The mixture A₂B₂ in a one-dimensional trap, with contact forces

Two bosons A of mass 6 and two bosons B of mass 1 move in ℝ, each with p²/2m + ½mx² (ħ = ω = 1). A pair at distance r has V = 2δ(r) for AA, V = 2δ(r) for AB and V = −2δ(r) for BB. E is the ground-state energy.

Bounds, including those on the pairs' levels, are rounded outwards (lower ones down, upper ones up). The gap and percentages come from the printed numbers.

The total mass is 12 + 2 = 14. Post's identity makes H − 1/2 a sum of pair terms ½wp² + ½kr² + V, with k = mm′/14 and w = (m + m′)²/(14mm′). For gδ(r) the lowest level is η√(wk), where 2Γ(¾ − η/2)/Γ(¼ − η/2) = −γ and γ = g/(w³k)^¼.
pair | number | k | w | √(wk) | γ | η | level ≥
AA | 1 | 18/7 | 2/7 | 0.8571 | 4.041 | 1.2553 | 1.0759
AB | 4 | 3/7 | 7/12 | 0.5000 | 3.703 | 1.2369 | 0.6184
BB | 1 | 1/14 | 2/7 | 0.142857 | −9.8994949 | −48.997449 | −6.9997
So E ≥ 0.5 + 1.0759 + 4 × 0.6184 − 6.9997 = −2.9502.

The internal kinetic energy of A₂ and B₂ can be reshared, since any normalized mix of pᵢ − P/N, pⱼ − P′/N′ and two species' relative momentum is conjugate to r, with P and P′ their total momenta. A share s from N bosons of total mass M gives like pairs w = 4s/M, and n unlike pairs √w = Σ√(s(N − 1)²/Mn) + √((M + M′)²/14MM′n). A gives 0.83 (was 6/7) to AA and 0.17 (was 1/7) to AB; B gives 0.13 (was 6/7) to AB and 0.87 (was 1/7) to BB (50 ms to optimize).
pair | w, rounded down | √(wk) | γ | η | level ≥
AA | 0.83 × 1/3 ≥ 0.27666 | 0.8435 | 4.140 | 1.2602 | 1.0629
AB | [√(0.17 × 1/48) + √(0.13 × 1/8) + √(7/48)]² ≥ 0.32361 | 0.3724 | 5.761 | 1.3202 | 0.4916
BB | 0.87 × 2 ≥ 1.7400 | 0.35254 | −2.553584 | −3.22340 | −1.1364
Now E ≥ 0.5 + 1.0629 + 4 × 0.4916 − 1.1364 = 2.3929.

From above take exp(−½Σar²), with a = 0.91 for AA, 0.093 for AB and 1.2 for BB. A pair has ⟨r²⟩ = (1/2)R and ⟨δ⟩ = 1/√(πR), where R is its resistance in a network of conductances a. Modes within A have stiffness 2 × 0.91 + 2 × 0.093 = 2.006 and within B have stiffness 2 × 0.093 + 2 × 1.2 = 2.586. Energies are rounded up.
pair | R | (1/4)a(1/m + 1/m′) | (1/4)kR | ⟨V⟩ | all such pairs
AA | 2/2.006 ≈ 0.9970 | 0.0759 | 0.6410 | 1.1301 | 1.8470
AB | (1/2)/2.006 + (1/2)/2.586 + 1/0.3720 ≈ 3.1308 | 0.0272 | 0.3355 | 0.6378 | 4.0020
BB | 2/2.586 ≈ 0.7734 | 0.6000 | 0.0139 | −1.2830 | −0.6691
With the centre of mass, E ≤ 5.6799.

So 2.3929 ≤ E ≤ 5.6799. The gap 3.2870 is 66% of the trial state's Σ|⟨V⟩| = 4.96, and resharing closed 62% of Post's. Gaussians of the unrounded widths overshoot the reshared levels by totals of 0.7776 for AA, 2.0302 for AB and 0.4297 for BB, leaving 0.0495 for the trial state's extra kinetic energy and rounding. Repulsion wins, as E is above the free 2.

Changing only AB gives:
V for AB | A's share to AB | Post | reshared | upper
−2δ(r) | 0.926 | −19.103 | −14.246 | −5.326
δ(r) | 0.12 | −3.299 | 2.190 | 4.277
4δ(r) | 0.22 | −2.711 | 2.526 | 7.943